Ground state of 7 logarithmic charges on the real line beside 1 fixed charge

7 classical unit charges move on the real line, with the pair energy −ln|x − x′|. Each also has the energy U(x) = x²/2 − 3x − ln|x|, from a displaced harmonic trap and a charge 1 fixed at 0. Find the lowest energy E₀, and how many charges lie on each side of 0.

Bounds, including the cost of any other n, are rounded outwards (lower ones down, upper ones up). Gaps come from the printed bounds.

With the order fixed, and the number n of charges left of 0, every term is convex, so the energy lies above its tangent plane and a stationary point is that sector's minimum. Following Stieltjes, let y = Π(x − x_i). The force on x_i from the other mobile charges is y″/(2y′), and must equal U′ = x − 3 − 1/x. So xy″ + (−2x² + 6x + 2)y′ vanishes at all 7 zeros of y, and is a multiple of y. The leading power fixes the factor as −14x + λ, with λ still free.

Moving −14xy to the left leaves a tridiagonal eigenvalue problem for λ:
1 ↦ 14x
x ↦ 12x² + 6x + 2
x² ↦ 10x³ + 12x² + 6x
x³ ↦ 8x⁴ + 18x³ + 12x²
x⁴ ↦ 6x⁵ + 24x⁴ + 20x³
x⁵ ↦ 4x⁶ + 30x⁵ + 30x⁴
x⁶ ↦ 2x⁷ + 36x⁶ + 42x⁵
x⁷ ↦ 42x⁷ + 56x⁶
The leading minors of λ minus this matrix, by the three-term recursion, are
λ
λ² − 6λ − 28
λ³ − 18λ² − 28λ + 336
λ⁴ − 36λ³ + 176λ² + 1560λ − 2688
λ⁵ − 60λ⁴ + 880λ³ + 216λ² − 35648λ + 10752
λ⁶ − 90λ⁵ + 2500λ⁴ − 19704λ³ − 73808λ² + 799392λ + 161280
λ⁷ − 126λ⁶ + 5572λ⁵ − 99624λ⁴ + 487696λ³ + 3420192λ² − 22627968λ − 7612416
λ⁸ − 168λ⁷ + 10752λ⁶ − 323568λ⁵ + 4391904λ⁴ − 14856192λ³ − 158009536λ² + 853230336λ + 301658112

The last has 8 real roots. Each gives a y with a different n, as isolating its zeros in interval arithmetic shows, so every sector is covered. Σx and E use the unrounded zeros.
λ | Σx | zeros | n | E, at least
−5.69 | 23.845 | 0.994, 1.826, 2.606, 3.371, 4.149, 4.974, 5.924 | 0 | −41.931520
−0.334 | 21.167 | −0.536, 1.496, 2.37, 3.185, 3.995, 4.844, 5.813 | 1 | −40.4689
6.314 | 17.843 | −0.897, −0.282, 1.994, 2.915, 3.781, 4.667, 5.665 | 2 | −36.2996
14.156 | 13.922 | −1.206, −0.578, −0.178, 2.498, 3.482, 4.431, 5.473 | 3 | −29.1621
23.01 | 9.495 | −1.482, −0.852, −0.411, −0.125, 3.032, 4.11, 5.224 | 4 | −18.8165
32.747 | 4.627 | −1.736, −1.107, −0.648, −0.312, −0.094, 3.633, 4.891 | 5 | −5.0347
43.274 | −0.637 | −1.971, −1.346, −0.877, −0.514, −0.247, −0.074, 4.392 | 6 | 12.4321
54.523 | −6.262 | −2.192, −1.571, −1.097, −0.718, −0.421, −0.202, −0.06 | 7 | 33.9098
Each sector attains its E, so −41.931520 ≤ E₀ ≤ −41.931519, with n = 0. Any other n costs at least 1.4 more. For n = 0, y ≈ x⁷ − 23.85x⁶ + 234.5x⁵ − 1228x⁴ + 3678x³ − 6258x² + 5547x − 1950.

Cluster bounds, for comparison. Averaging over all subsets of m charges, E is 42/(m(m − 1)) times the mean energy of a subset in the weaker field tU, with t = (m − 1)/6. The same equation gives a subset's minimum. The last column is the gap per pair, relative to the unit coupling.
m | t | best positions | minimum | factor | lower bound | gap
2 | 1/6 | 1.745, 5.027 | −2.57674 | 21 | −54.112 | 58%
3 | 1/3 | 1.416, 3.366, 5.407 | −6.94229 | 7 | −48.597 | 32%
4 | 1/2 | 1.242, 2.671, 4.076, 5.615 | −13.09122 | 7/2 | −45.820 | 19%
5 | 2/3 | 1.131, 2.274, 3.37, 4.491, 5.751 | −20.98680 | 21/10 | −44.073 | 10%
6 | 5/6 | 1.053, 2.013, 2.921, 3.824, 4.771, 5.849 | −30.60556 | 7/5 | −42.848 | 4.4%